Is there a bond in the 2sσ state of CH⁶⁺?

An electron in ℝ³ has H = −½Δ − 6/r_A − 1/r_B in atomic units, with A and B fixed R apart. In ξ = (r_A+r_B)/R and η = (r_B−r_A)/R, the level that becomes 2s in the united atom, 2sσ, has axial angular momentum m = 0, one node in ξ and no node in η. With its energy E(R), does W = E + 6/R have a well, or dip under its limit at infinite R?

Bounds are rounded outwards (lower ones down, upper ones up), with distances after "good to" rounded up. The percentage and the limit on t come from the printed numbers, and are rounded down.

At large R, 2sσ becomes A's n = 2 parabolic state with n₁ = 1, n₂ = 0, at −9/2. There W ≈ −9/2 + 5/R + 1/(2R²) − 1/(6R³) (uncertified), which repels at long range through the charges 1 and 5 of the fragments.

With E = −2p²/R², 2r_Ar_B(H−E) is the sum of X = −∂(ξ²−1)∂ + p²(ξ²−1) − 7Rξ on ξ > 1 and Y = −∂(1−η²)∂ + p²(1−η²) − 5Rη on |η| < 1. X's second eigenvalue α and Y's lowest β grow with p and cancel at the level, so 2sσ lies above a trial energy exactly when α + β > 0 there. On Laguerre and Legendre series, X and Y are diagonal plus a sum of squares. Dropping the squares beyond a cut gives exact floors under α and β, and zeroing the coefficients beyond it gives ceilings. At R = 7.6, cuts at N Laguerre and L Legendre terms give:
N | L | W ≥ | W ≤ | above −9/2?
3 | 2 | −7.007 | −1.363 | undecided
3 | 4 | −6.087 | −2.810 | undecided
3 | 6 | −4.864 | −3.554 | undecided
3 | 8 | −4.038 | −3.790 | yes
3 | 10 | −3.852 | −3.830 | yes
3 | 12 | −3.835 | −3.833 | yes

By the virial theorem the product RE falls as R grows, with slope −⟨−½Δ⟩. So a floor under E at R keeps W ≥ −9/2 inwards as far as (RE + 6)/(−9/2). From R = 12:
E(12) ≥ −4.58, so RW ≥ 12×(−4.58) + 6 = −48.96, good to 10.9.
E(10.9) ≥ −4.59, so RW ≥ 10.9×(−4.59) + 6 = −44.031, good to 9.8.
E(9.8) ≥ −4.6, so RW ≥ 9.8×(−4.6) + 6 = −39.08, good to 8.7.
E(8.7) ≥ −4.61, so RW ≥ 8.7×(−4.61) + 6 = −34.107, good to 7.6.
E(7.6) ≥ −4.63, so RW ≥ 7.6×(−4.63) + 6 = −29.188, good to 6.5.
E(6.5) ≥ −4.65, so RW ≥ 6.5×(−4.65) + 6 = −24.225, good to 5.4.
E(5.4) ≥ −4.67, so RW ≥ 5.4×(−4.67) + 6 = −19.218, good to 4.3.
E(4.3) ≥ −4.71, so RW ≥ 4.3×(−4.71) + 6 = −14.253, good to 3.2.
E(3.2) ≥ −4.77, so RW ≥ 3.2×(−4.77) + 6 = −9.264, good to 2.1.
E(2.1) ≥ −4.89, so RW ≥ 2.1×(−4.89) + 6 = −4.269, good to 1.
E(1) ≥ −5.15, so RW ≥ 1×(−5.15) + 6 = 0.85, which isn't negative.
These 11 steps (80 ms) prove W ≥ −9/2 for all R ≤ 12. They exclude neither a well above −9/2 nor one beyond 12. The 5/R alone would allow steps of 5/(9/2) ≈ 1.11; the first is 1.1, and the shortest but the last 1.1.

At R = 7.6, E ≤ −4.6233 lies at least 0.123 under −9/2, which is at least 15.5% of the repulsion 6/7.6. Multiplying both charges by t and dividing R by t multiplies E by t² and the repulsion by t³, so 2sσ would dip under its limit for t < 0.155.